Ground-state bootstrap of a soft mode with two components

On the whole of ℝ², with ħ = 1, H = ½(p_x² + p_y²) + V and
  V = (x² + y²) − 0.5(x² + y²)² + 0.25(x² + y²)³ + 0.25x + 0.25x².
Bound the ground energy E₀ on both sides.

Bounds, including derived ones, are rounded outwards (lower ones down, upper ones up). Widths and growth factors come from the printed numbers, and keep two significant digits.

Expanded, V = 0.25x⁶ + 0.75x⁴y² + 0.75x²y⁴ + 0.25y⁶ − 0.5x⁴ − x²y² − 0.5y⁴ + 1.25x² + y² + 0.25x. The ground state is invariant under y → −y. The partial derivatives of V are
  V_x = 1.5x⁵ + 3x³y² + 1.5xy⁴ − 2x³ − 2xy² + 2.5x + 0.25
  V_y = 1.5x⁴y + 3x²y³ + 1.5y⁵ − 2x²y − 2y³ + 2y
Stationarity, ⟨[H, O]⟩ = 0, gives
  O = xp_x: ⟨p_x²⟩ = 1.5⟨x⁶⟩ + 3⟨x⁴y²⟩ + 1.5⟨x²y⁴⟩ − 2⟨x⁴⟩ − 2⟨x²y²⟩ + 2.5⟨x²⟩ + 0.25⟨x⟩
  O = yp_y: ⟨p_y²⟩ = 1.5⟨x⁴y²⟩ + 3⟨x²y⁴⟩ + 1.5⟨y⁶⟩ − 2⟨x²y²⟩ − 2⟨y⁴⟩ + 2⟨y²⟩
  O = p_x: 1.5⟨x⁵⟩ + 3⟨x³y²⟩ + 1.5⟨xy⁴⟩ − 2⟨x³⟩ − 2⟨xy²⟩ + 2.5⟨x⟩ + 0.25 = 0
So E₀ = ⟨ε⟩, with ε = x⁶ + 3x⁴y² + 3x²y⁴ + y⁶ − 1.5x⁴ − 3x²y² − 1.5y⁴ + 2.5x² + 2y² + 0.375x.

Every state has ⟨O†O⟩ ≥ 0, and the ground state also has ⟨O†[H, O]⟩ ≥ 0, as O cannot lower its energy. For O = ∂_x + W, with a polynomial W, these are ⟨P⟩ ≥ 0 and ⟨N⟩ ≥ 0, where
  P = xV_x + W² − W_x, N = ½V_xx − 2WV_x + 0.5|∇W|², and likewise in the other variables.

From below:
  O = ∂_x + 0.2 + 1.4x + 0.1x³ + 0.1xy²: P₁ = 1.51x⁶ + 3.02x⁴y² + 1.51x²y⁴ − 1.72x⁴ − 1.72x²y² + 0.04x³ + 0.04xy² + 4.16x² − 0.1y² + 0.81x − 1.36
  O = ∂_y + 1.3y + 0.1x²y + 0.1y³: P₂ = 1.51x⁴y² + 3.02x²y⁴ + 1.51y⁶ − 1.74x²y² − 1.74y⁴ − 0.1x² + 3.39y² − 1.3
  ε − 0.51P₁ − 0.49P₂ + 0.03V_x = 0.2299x⁶ + 0.7199x⁴y² + 0.7501x²y⁴ + 0.2601y⁶ + 0.045x⁵ + 0.09x³y² + 0.045xy⁴ − 0.6228x⁴ − 1.2702x²y² − 0.6474y⁴ − 0.0804x³ − 0.0804xy² + 0.4274x² + 0.3899y² + 0.0369x + 1.3381
This equals 1.317 + Σ vᵀGv, where the positive pivots of G's Gaussian elimination show that it is a sum of squares:
  v = (xy², x³, y², x², x, 1), G = [0.3261, 0.26645, 0.0225, 0.0307, −0.378, −0.0208; 0.26645, 0.2299, 0.0143, 0.0225, −0.321, −0.0137; 0.0225, 0.0143, 0.0126, 0.0129, −0.0194, −0.01505; 0.0307, 0.0225, 0.0129, 0.0192, −0.0265, −0.015; −0.378, −0.321, −0.0194, −0.0265, 0.4574, 0.01845; −0.0208, −0.0137, −0.01505, −0.015, 0.01845, 0.0211], pivots ≈ 0.33, 0.012, 0.0097, 0.0056, 0.0038, 0.0026
  v = (y³, x²y, y), G = [0.2601, 0.212, −0.33; 0.212, 0.187, −0.27; −0.33, −0.27, 0.42], pivots ≈ 0.26, 0.014, 0.0012
Hence E₀ ≥ 1.317.

From above:
  O = ∂_x + 2.1x: N₃ = −6.3x⁶ − 12.6x⁴y² − 6.3x²y⁴ + 12.15x⁴ + 12.9x²y² + 0.75y⁴ − 13.5x² − y² − 1.05x + 3.455
  O = ∂_y + 2.1y: N₄ = −6.3x⁴y² − 12.6x²y⁴ − 6.3y⁶ + 0.75x⁴ + 12.9x²y² + 12.15y⁴ − x² − 11.4y² + 3.205
  −ε − 0.27N₃ − 0.28N₄ + 0.04V_x = 0.701x⁶ + 2.166x⁴y² + 2.229x²y⁴ + 0.764y⁶ + 0.06x⁵ + 0.12x³y² + 0.06xy⁴ − 1.9905x⁴ − 4.095x²y² − 2.1045y⁴ − 0.08x³ − 0.08xy² + 1.425x² + 1.462y² + 0.0085x − 1.82025
This equals −1.84 + Σ vᵀGv:
  v = (xy², x³, x², x, 1), G = [0.761, 0.717, 0.0218, −1.03545, 0.0003; 0.717, 0.701, 0.03, −1, −0.0042; 0.0218, 0.03, 0.0095, −0.0358, −0.006; −1.03545, −1, −0.0358, 1.437, 0.00425; 0.0003, −0.0042, −0.006, 0.00425, 0.01975], pivots ≈ 0.76, 0.025, 0.0054, 0.0031, 0.013
  v = (y³, x²y, xy, y), G = [0.764, 0.734, 0.03, −1.05225; 0.734, 0.732, 0.0382, −1.02; 0.03, 0.0382, 0.0159, −0.0403; −1.05225, −1.02, −0.0403, 1.462], pivots ≈ 0.76, 0.027, 0.011, 0.0081
Hence E₀ ≤ 1.84.

Give weight 1 to x and y and weight 3 to each momentum. Both conditions, for all O up to a total weight, and stationarity, for products of two such O, form a semidefinite program in the moments. Its least and greatest ⟨H⟩ bound E₀, and its duals are checked exactly. The width between the bounds is relative to the zero-point energy, E₀ − min V ≈ 1.45.

constraints | free moments | lower | upper | width | seconds
⟨V⟩ with position moments only | 15 | −0.0126 | none | — | 0.02
weight 3, without ⟨O†[H, O]⟩ ≥ 0 | 14 | 1.337 | none | — | 0.02
weight 3 (12 operators) | 19 | 1.337 | 1.80 | 0.32 | 0.05
weight 4 (21 operators) | 34 | 1.412 | 1.483 | 0.049 | 0.1
weight 5 (33 operators) | 52 | 1.43359 | 1.4371 | 0.0024 | 0.3
weight 6 (51 operators) | 70 | 1.434061 | 1.43423 | 1.2×10⁻⁴ | 0.9
weight 7 (75 operators) | 97 | 1.43409855 | 1.43409867 | 8.3×10⁻⁸ | 4

Trial states give E₀ ≤ 1.4400 (Hartree product) and E₀ ≤ 1.43409859 (44 oscillator states a variable). The bootstrap's upper bound passes the first at weight 5.

With constraints left out at weight 5, each bound's distance from the opposite end of the best interval, [1.43409855, 1.43409859], grows by the factor in brackets:

restriction | lower | upper
momenta appear in no product | 1.4252 (×17) | 1.80 (×120)
no O above weight 3 mixes variables | 1.406 (×55) | 1.531 (×32)
⟨O†O⟩ only without momenta | 1.07 (×720) | 1.64 (×69)
⟨O†O⟩ only to weight 4 | 1.415 (×38) | 1.475 (×14)
no O of weight 5 acts on y | 1.420 (×28) | 1.467 (×11)

The same constraints bound other means. The further columns are uncertified.

mean of | certified at weight 5 | a loose optimum at weight 3, without ⟨O†[H, O]⟩ ≥ 0 | Hartree product state
x | [−0.0887, −0.0865] | −0.10 | −0.085
x² | [0.3018, 0.3038] | 0.33 | 0.30
y² | [0.3203, 0.3230] | 0.35 | 0.32
x²y² | [0.0890, 0.0903] | 0.11 | 0.094
x⁴ | [0.2534, 0.2561] | 0.32 | 0.25
p_x² | [0.8609, 0.8643] | 0.79 | 0.87

The covariance of x² and y² is in [−0.0092, −0.0063], so they are anticorrelated. O = y + 0.01xy − 0.06x²y − 0.06y³ has zero mean, ⟨O[H, O]⟩ ≤ 0.4302 and ⟨O²⟩ ≥ 0.2773, so E₁ − E₀ ≤ 1.552 (diagonalization gives 1.549). The variance of x is at least 0.293, so the dipole sum rule makes its polarizability at least 4 × 0.293² ≥ 0.343.